The 5gδ level of LiH³⁺ at R = 8 bohr

An electron in ℝ³ has H = −½Δ − 3/r_A − 1/r_B in atomic units, with A and B fixed 8 apart. In ξ = (r_A+r_B)/8 and η = (r_B−r_A)/8, 5gδ has axial angular momentum m = 2, no node in ξ and 2 nodes in η. We enclose the 5gδ eigenvalue E.

Bounds are rounded outwards (lower ones down, upper ones up). Gaps and percentages come from the printed numbers, unless stated otherwise.

At R = 0 the level is the 5g state of charge 4, at −8/25. 3dδ, 4fδ and 5gδ never cross, so at large R they end at −1/2 (n = 3 on A), −9/32 (n = 4 on A) and −9/50 (n = 5 on A), 5gδ with parabolic numbers n₁ = 0, n₂ = 2.

With E = −(1/32)p², 2r_Ar_B(H−E) splits into
X = −∂(ξ²−1)∂ + 4/(ξ²−1) + p²(ξ²−1) − 32ξ on ξ > 1 and Y = −∂(1−η²)∂ + 4/(1−η²) + p²(1−η²) − 16η on |η| < 1.
Let α be X's lowest eigenvalue, and β Y's third. Both grow with p, and they cancel at the p of 5gδ. So any p and λ with α ≥ λ ≥ −β prove E ≥ −(1/32)p², and the reverse inequalities prove the reverse.

For a lower bound take p = 3.2 and λ = −27, and put ν = 32/2p = 5 and x = 6.4(ξ−1). Expand in Laguerre functions, f = x e^(−x/2) Σ cₖLₖ⁽²⁾(x), whose squared norms go as the binomials C(k+2,2). X is the diagonal 12.8(k+3/2) − ν(ν−1) − 32, plus D†D with D = x d/dx + x/2 − 4, minus 12.8/(x+12.8). D†D is a sum of squares that link neighbouring k. The last term is −1 plus more squares, since f²x/(x+12.8) is the minimum of (f−d)² + xd²/12.8 over a second series d with coefficients dₖ. Dropping the squares that reach k ≥ 3 can only lower X + 27. It leaves a diagonal tail ≥ 31.6 and this form, exact in the proof and rounded here:
−6.8c₀² + 18c₁² + 112.8c₂² + (3c₀ + 3c₁)² + 3(2c₁ + 4c₂)² + (c₀ − d₀)² + 3(c₁ − d₁)² + 6(c₂ − d₂)² + 0.2344(d₀ − d₁)² + 0.9375(d₁ − d₂)².
Gaussian elimination, here and below on the exact form, gives the pivots 1.23 (d₀), 2.39 (c₀), 4.11 (d₁), 6.84 (c₁), 6.68 (d₂), 80.0 (c₂). Each negative one counts an eigenvalue under λ, and with no negative pivot, α ≥ −27.

On series Σ (2l+1)uₗPₗ⁽²⁾(η) of associated Legendre functions, Y − 27 has the form Σ C(l+2,4)[(2l+1)(l²+l−43)uₗ² + 16(l+3)(uₗ−uₗ₊₁)² + 10.24(l+3)(l+4)(uₗ−uₗ₊₂)²/(2l+3)]. Dropping the squares that reach l ≥ 10 leaves a tail ≥ 67 and this symmetric 8×8 band matrix:
l | diagonal | to l+1 | to l+2 | pivot
2 | −61.11 | −80 | −43.89 | −61.1
3 | −286.1 | −480 | −238.9 | −181
4 | −119.2 | −1680 | −782.0 | 897
5 | 3379 | −4480 | −1985 | 2287
6 | 18733 | −10080 | −4301 | 5020
7 | 65144 | −20160 | −8349 | 19678
8 | 164951 | −36960 | – | 106407
9 | 339999 | – | – | 312109
With 2 negative pivots, β ≥ 27 and E ≥ −(1/32)(3.2)² ≥ −0.3200.

For an upper bound keep every square, but set the coefficients with k ≥ 3 or l ≥ 10 to zero, which can only raise α and β. At p = 3.18, λ = −27.05 and ν = 800/159, X + 27.05 gives
−7.154c₀² + 16.70c₁² + 109.7c₂² + (3.031c₀ + 3c₁)² + 3(2.031c₁ + 4c₂)² + 6(1.031c₂)² + (c₀ − d₀)² + 3(c₁ − d₁)² + 6(c₂ − d₂)² + 0.2358(d₀ − d₁)² + 0.9434(d₁ − d₂)² + 2.358d₂²,
which is about −13 at (d₀, c₀, d₁, c₁, d₂, c₂) = (17, 22, −3, −6, 0, 1), so α < −27.05. Y − 27.05 gives Σ C(l+2,4)[(2l+1)(l²+l−43.05)uₗ² + 16(l+3)(uₗ−uₗ₊₁)² + 10.1124(l+3)(l+4)(uₗ−uₗ₊₂)²/(2l+3)]:
l | diagonal | to l+1 | to l+2 | pivot
2 | −61.91 | −80 | −43.34 | −61.9
3 | −290.8 | −480 | −236.0 | −187
4 | −136.2 | −1680 | −772.2 | 853
5 | 3332 | −4480 | −1960 | 2089
6 | 18624 | −10080 | −4247 | 3357
7 | 64920 | −20160 | −8245 | −6249
8 | 179472 | −36960 | – | 423278
9 | 427731 | – | – | 438069
With 3 negative pivots, β < 27.05 and E < −0.3160.

Keeping N Laguerre and L Legendre terms, and tuning p, gives these bounds on E. The spreads are the distances between the two bounds on α, and on β, at the true p.
N | L | α spread | β spread | lower | upper | gap/(−E) | time
0 | 0 | – | – | −1.01 | none | – | 5 ms
2 | 4 | 0.8 | 5 | −0.364 | −0.301 | 20% | 6 ms
3 | 6 | 0.007 | 0.6 | −0.3239 | −0.3166 | 2.3% | 8 ms
3 | 8 | 0.007 | 0.004 | −0.31719 | −0.31706 | 0.041% | 7 ms
4 | 10 | 3×10⁻⁸ | 8×10⁻⁶ | −0.317087403 | −0.317087312 | 2.9×10⁻⁵% | 7 ms
4 | 12 | 3×10⁻⁸ | 6×10⁻⁹ | −0.31708731516 | −0.31708731480 | 1.1×10⁻⁷% | 7 ms
The first row, with no squares, solves 6p + 16/p − 256/p² = 29. With long cuts but one whole group of squares omitted, the bound is −0.568 without 16(1−η) (79% too low), −0.435 without p²(1−η²) (37% too low), −0.381 without D†D (20% too low) and −0.3200 without the differences of the dₖ (0.92% too low).

Uncertified, the eigenfunctions of X and Y for 5gδ have ⟨ξ⟩ = 1.752, ⟨ξ²⟩ = 3.226, ⟨η⟩ = −0.087 and ⟨η²⟩ = 0.348. So ⟨1/r_A⟩ = (1/4)(1.752 − 0.087)/(3.226 − 0.348) = 0.145, ⟨1/r_B⟩ = (1/4)(1.752 + 0.087)/(3.226 − 0.348) = 0.160. Their unrounded values give ⟨−½Δ⟩ = 0.277 and, by the virial theorem, dE/dR = 0.0051.

Changing the number of ξ nodes from 0, cuts that reach a gap of 0.01% before rounding give:
level | ξ, η nodes | p | N | L | E
5gδ | 0, 2 | 3.2 | 4 | 9 | [−0.31709, −0.31708]
6gδ | 1, 2 | 2.6 | 5 | 8 | [−0.21891, −0.21889]
7gδ | 2, 2 | 2.3 | 6 | 8 | [−0.16062, −0.16060]
8gδ | 3, 2 | 2.0 | 7 | 8 | [−0.12300, −0.12299]
9gδ | 4, 2 | 1.8 | 11 | 8 | [−0.097247, −0.097246]
Written as −16/(2(n−δ)²), their midpoints have the quantum defects δ ≈ −0.023, −0.045, −0.058, −0.065 and −0.070.